Casimir bounds for spins 3/2 on a polyhedron of 12 triangles and 4 quadrilaterals

All 12 sites have spin s = 3/2. H = Σ J Sᵢ·Sⱼ over 26 bonds:
J = 1 on the path 1–2–…–12, 1–4, 1–5, 1–9, 2–9, 2–11, 3–6, 3–11, 4–6, 5–7, 5–8, 6–12, 7–12, 8–10, 9–11, 10–12
Bound E₀, the lowest of its 1.7×10⁷ energies, by splitting H into solvable pieces.

Bounds are rounded outwards (lower ones down, upper ones up). Gaps, the slack and its shares come from the printed numbers.

If H is a sum of pieces, E₀ is at least the sum of their lowest eigenvalues. S(A) sums the spins on the sites A, so S(A)² = Σ s(s+1) + 2Σ Sᵢ·Sⱼ. Two such spins of sizes a and b, coupled to c (written a ⊗ b → c), have S(A)·S(B) = [c(c+1) − a(a+1) − b(b+1)]/2. Images are under the 8 symmetries generated by (2 4)(5 9)(6 11)(7 10), (1 3)(5 6)(8 12)(9 11) and (1 8)(2 10)(3 12)(4 7).

Minimizing each bond, E₀ ≥ −26×(3/2)×(3/2 + 1) = −97.5. That would need S₅·S(1,4,6,7,8) = −5×3.75 = −18.75, below its minimum −12.75.

A star is a site with some of its neighbours. A linear program shares the couplings among stars:
  0.5 S₅·S(1,4,6,7,8) ≥ −0.5×(3/2)×(15/2 + 1) = −6.375; likewise S₆·S(3,4,5,7,12), S₉·S(1,2,8,10,11) and S₁₁·S(2,3,9,10,12)
  0.5 S₁·S(2,4,5,9) ≥ −0.5×(3/2)×(6 + 1) = −5.25; likewise S₃·S(2,4,6,11), S₈·S(5,7,9,10) and S₁₂·S(6,7,10,11)
  0.5 S₂·S(1,3,9,11) ≥ −0.5×(3/2)×(6 + 1) = −5.25; likewise S₄·S(1,3,5,6), S₇·S(5,6,8,12) and S₁₀·S(8,9,11,12)
Pairs in several pieces get their full J: 2×0.5 = 1 on 1–2, 1–5, 2–9, 5–6 (and pairs equivalent by symmetry). So E₀ ≥ −4×6.375 − 4×5.25 − 4×5.25 = −67.5. No weights do better: ⟨Sᵢ·Sⱼ⟩ = −3 on 1–2; −2.25 on 1–5, 2–9; −3.75 on 5–6 (and images) obeys all such inequalities at this energy. But it makes S(2,9,11)² = 11.25 + 2×(−2×2.25 − 3.75) = −5.25, below its minimum 0.75.

Adding triangles:
  0.5 S(1,2,9)² ≥ 0.5×(1/2)×(3/2) = 0.375 [8 images]
  S₅·S₆ ≥ −(3/2)×(3/2 + 1) = −3.75; likewise S₉·S₁₁
Subtract the squares' s(s+1) terms, 12×3.75 = 45. So E₀ ≥ 8×0.375 − 2×3.75 − 45 = −49.5. Bicliques such as S(1,3)·S(2,4) gain nothing.

S(A)², S(B)² and S(A)·S(B) commute, so mixed pieces are solvable too, bonded or not:
  (2/3) S₁·S(2,4,5,9) + (1/10) S(2,4,5,9)² is least at 3/2 ⊗ 5 → 7/2: (2/3)×(−9) + (1/10)×30 = −3 [4 images]
  −(1/10) S(2,9)·S(1,4,5) + (1/80) S(2,9)² + (11/120) S(1,4,5)² is least at 3 ⊗ 3/2 → 9/2: −(1/10)×(9/2) + (1/80)×12 + (11/120)×(15/4) = 7/160 [8 images]
  (1/4) S(1,6)·S(4,5) + (41/240) S(4,5)² is least at 3 ⊗ 2 → 1: (1/4)×(−8) + (41/240)×6 = −39/40 [8 images]
Pairs in several pieces get their full J: 2/3 + 1/4 + 11/60 − 1/10 = 1 on 1–2, 1–5; 2×1/5 − 4×1/10 = 0 on 2–4, 5–9; 1/5 − 2×1/10 = 0 on 2–5; 41/120 + 1/4 + 1/5 + 11/60 + 1/40 = 1 on 2–9; 4×1/4 = 1 on 5–6 (and pairs equivalent by symmetry). Subtract the squares' s(s+1) terms, (101/15)×(15/4) = 101/4. So E₀ ≥ −4×3 + 8×7/160 − 8×39/40 − 101/4 = −447/10.

Any state's mean energy bounds E₀ from above. A collinear state with 3, 5, 7, 9, 10 down frustrates 1–2, 1–4, 2–11, 4–6, 5–7, 6–12, 9–10, 11–12 and gives −18×2.25 + 8×2.25 = −22.5. In a coupled state Sᵢ acts as gᵢS(A) (projection theorem), with g = 1 at first. Joining A to B adds the energy K times the product S(A)·S(B), where K = Σ J gᵢgⱼ over the bonds between them:
  Align S(2,4) to 3: g = 1/2.
  Align S(5,9) to 3: g = 1/2.
  Align S(6,8,11) to 9/2: g = 1/3.
  Align S(7,10) to 3: g = 1/2.
  S(6,8,11) with S(7,10), 9/2 ⊗ 3 → 9/2: product (24.75 − 24.75 − 12)/2 = −6, K = 4×1×(1/3)×(1/2) = 2/3, energy −4; g scales by (24.75 − 6)/24.75 = 25/33 and 8/33.
  S(2,4) with S₃, 3 ⊗ 3/2 → 3/2: product (3.75 − 12 − 3.75)/2 = −6, K = 2×1×(1/2) = 1, energy −6; g scales by (12 − 6)/3.75 = 8/5 and −3/5.
  S(6,7,8,10,11) with S₁₂, 9/2 ⊗ 3/2 → 3: product (12 − 24.75 − 3.75)/2 = −8.25, K = 2×1×(25/99) + 2×1×(4/33) = 74/99, energy −37/6; g scales by (24.75 − 8.25)/12 = 11/8 and −3/8.
  S₁ with S(2,3,4), 3/2 ⊗ 3/2 → 1: product (2 − 3.75 − 3.75)/2 = −2.75, K = 2×1×(4/5) = 1.6, energy −4.4; g scales by 1/2 and 1/2.
  S(1,2,3,4) with S(6,7,8,10,11,12), 1 ⊗ 3 → 4: product (20 − 2 − 12)/2 = 3, K = 2×1×(25/72)×(2/5) + 2×1×(−3/10)×(25/72) = 5/72, energy 5/24; g scales by (2 + 3)/20 = 1/4 and 3/4.
  S(1,2,3,4,6,7,8,10,11,12) with S(5,9), 4 ⊗ 3 → 1: product (2 − 20 − 12)/2 = −15, K = 4×1×(1/8)×(1/2) + 2×1×(1/10)×(1/2) + 4×1×(25/96)×(1/2) = 209/240, energy −13.0625.
So E₀ ≤ −4 − 6 − 37/6 − 4.4 + 5/24 − 13.0625 = −8021/240, with S = 1.

method | certified E₀ | relative gap to −38.061
26 bonds | ≥ −97.500 | 156%
+ 192 stars | ≥ −67.500 | 77%
+ 12 triangles | ≥ −49.500 | 30%
+ 14 bicliques | ≥ −49.500 | 30%
20 pieces as above | ≥ −44.700 | 17%
best mixed pieces found on pairs, ≤ 6 connected sites, stars or bicliques (0.1 s) | ≥ −42.988 | 13%
SDP, ⟨O†O⟩ ≥ 0 for O linear in the spins (15 moments, <0.1 s) | ≥ −50.849 | 34%
SDP, O quadratic (348 moments, 0.3 s) | ≥ −39.416 | 3.6%
collinear | ≤ −22.500 | 41%
coupled | ≤ −33.420 | 12%
matrix-product state (80 multiplets kept, S = 0, 1 s) | ≤ −38.061 | 0

Uncertified ⟨Sᵢ·Sⱼ⟩, averaged over images, in the matrix-product state (coupled state in brackets): −2.10 (−1.80) on 1–2, −1.38 (−1.32) on 1–5, −0.68 (−0.57) on 2–9, −2.37 (−1.95) on 5–6. The last split's slack, −38.061 + 44.7 = 6.639, divides among its pieces by how far their means in that state (from unrounded correlations) exceed their minima:
piece | mean | minimum | share with images
0.25 S(1,6)·S(4,5) + (41/240) S(4,5)² | −0.586 | −0.975 | 47%
−0.1 S(2,9)·S(1,4,5) + 0.0125 S(2,9)² + (11/120) S(1,4,5)² | 0.363 | 7/160 | 38%
(2/3) S₁·S(2,4,5,9) + 0.1 S(2,4,5,9)² | −2.757 | −3 | 15%